A moment hierarchy for spins 1 on a 24-site fragment of the square lattice

All 24 sites have spin s = 1. H = Σ J Sᵢ·Sⱼ over 36 bonds:
J = 1 on the path 1–2–…–5, the path 6–7–…–10, the path 15–16–…–19, the path 20–21–…–24, 1–6, 2–7, 3–8, 4–9, 5–10, 6–11, 7–12, 9–13, 10–14, 11–12, 11–15, 12–16, 13–14, 13–18, 14–19, 15–20, 16–21, 17–22, 18–23, 19–24
It has 2.8×10¹¹ states and 8 site symmetries. Enclose its ground-state energy E₀.

Bounds are rounded outwards (lower ones down, upper ones up). Gaps and percentages come from the printed bounds.

Luttinger–Tisza. As a matrix, J + diag(μ) ⪰ 0 for μ = 2 on {1,5,20,24}, 3 on {2,3,4,6,8,10…15,17,19,21,22,23} and 4 on {7,9,16,18}. Then H + ½Σ μSᵢ² is a sum of squares, and E₀ ≥ −½Σ μ s(s+1) = −½(4×2×2 + 16×3×2 + 4×4×2) ≥ −72.000. With s² instead, unentangled states have ⟨H⟩ ≥ −36.000.

Or split H into solvable pieces and their symmetry images, and add up the minima. S(A) sums the spins on the sites A:
  S₂·S(1,3,7) ≥ −1×(3 + 1) = −4 [8 images]
  S₈·S(3,7,9) ≥ −1×(3 + 1) = −4; likewise S₁₂·S(7,11,16), S₁₃·S(9,14,18) and S₁₇·S(16,18,22)
So E₀ ≥ −8×4 − 4×4 = −48. Luttinger–Tisza's optimum would make S₂·S(1,3,7) ≈ −6.0, below its minimum.

Singlets on 1–2, 3–8, 4–5, 6–11, 7–12, 9–13, 10–14, 15–20, 16–21, 17–22, 18–23, 19–24 give E₀ ≤ −12×2 = −24.

Matrix-product states of spin 0 keeping 10, 30, 100 and 300 multiplets (19 s) certify E₀ ≤ −44.543, −44.878, −44.906 and −44.906. From below, minimize ⟨H⟩ over moments that obey ⟨O†O⟩ ≥ 0 for O in a growing span of operators, and two commutator conditions that any ground state meets. Quadratics are Sᵢ·Sⱼ, Sᵢ×Sⱼ and the symmetric traceless tensors SᵢᵃSⱼᵇ (also with i = j). Gaps are relative to the best trial energy, −44.906:
  the identity and the 24 spins, which is Luttinger–Tisza with the best μ (44 moments, <0.1 s): E₀ ≥ −72.000, gap 60%
  + quadratics on the 36 bonds (430 moments, 0.2 s): E₀ ≥ −46.121, gap 2.7%
  + quadratics on 88 pairs within distance 2 (1546 moments, 2 s): E₀ ≥ −45.574, gap 1.5%
  + ⟨[H, Sᵢ·Sⱼ×Sₖ]⟩ = 0 on connected sites (1546 moments, 2 s): E₀ ≥ −45.572, gap 1.5%
  + ⟨[O†, [H, O]]⟩ ≥ 0 on bonds (1546 moments, 3 s): no gain at this precision
So −1.8989 ≤ E₀/24 ≤ −1.8710. Entanglement gains at least −36 + 44.906 = 8.906, and the enclosure's width, 0.666, is 7.5% of that.

The quadratics gain 26.426 in reaching −45.574. That bound falls to −47.613 (8% of the gain lost) without Sᵢ·Sⱼ, falls to −56.630 (42% of the gain lost) without Sᵢ×Sⱼ and barely changes without the tensors.

Uncertified mean ⟨Sᵢ·Sⱼ⟩ in the last relaxation (trial state in brackets), for 68 of the 276 pairs:
  distance 1: −1.409 (−1.384) on 8 pairs like 1–2, −1.231 (−1.209) on 8 pairs like 2–3, −1.185 (−1.192) on 8 pairs like 2–7, −1.344 (−1.326) on 4 pairs like 3–8, −1.200 (−1.166) on 8 pairs like 7–8
  distance 2: 0.836 (0.840) on 8 pairs like 1–3, 0.939 (0.949) on 4 pairs like 1–7
  distance 3: −0.738 (−0.717) on 8 pairs like 1–4
  distance 4: 0.667 (0.654) on 4 pairs like 1–5
  distance 5: −0.673 (−0.640) on 8 pairs like 1–10
The pieces' gap of 6.9% arises as the trial state's unrounded correlations give S₂·S(1,3,7) ≈ −3.78 against −4 and S₈·S(3,7,9) ≈ −3.66 against −4.

With ⟨H⟩ at most the trial energy, quadratics and commutators certify that in any ground state ⟨Sᵢ·Sⱼ⟩, averaged over the 8 pairs like 7–8, is in [−1.276, −1.053], below the unentangled limit −1. Likewise S(S+1) ≤ 9.1, so the total spin is at most 2. As no loop is frustrated, Lieb–Mattis does better, and gives exactly 0.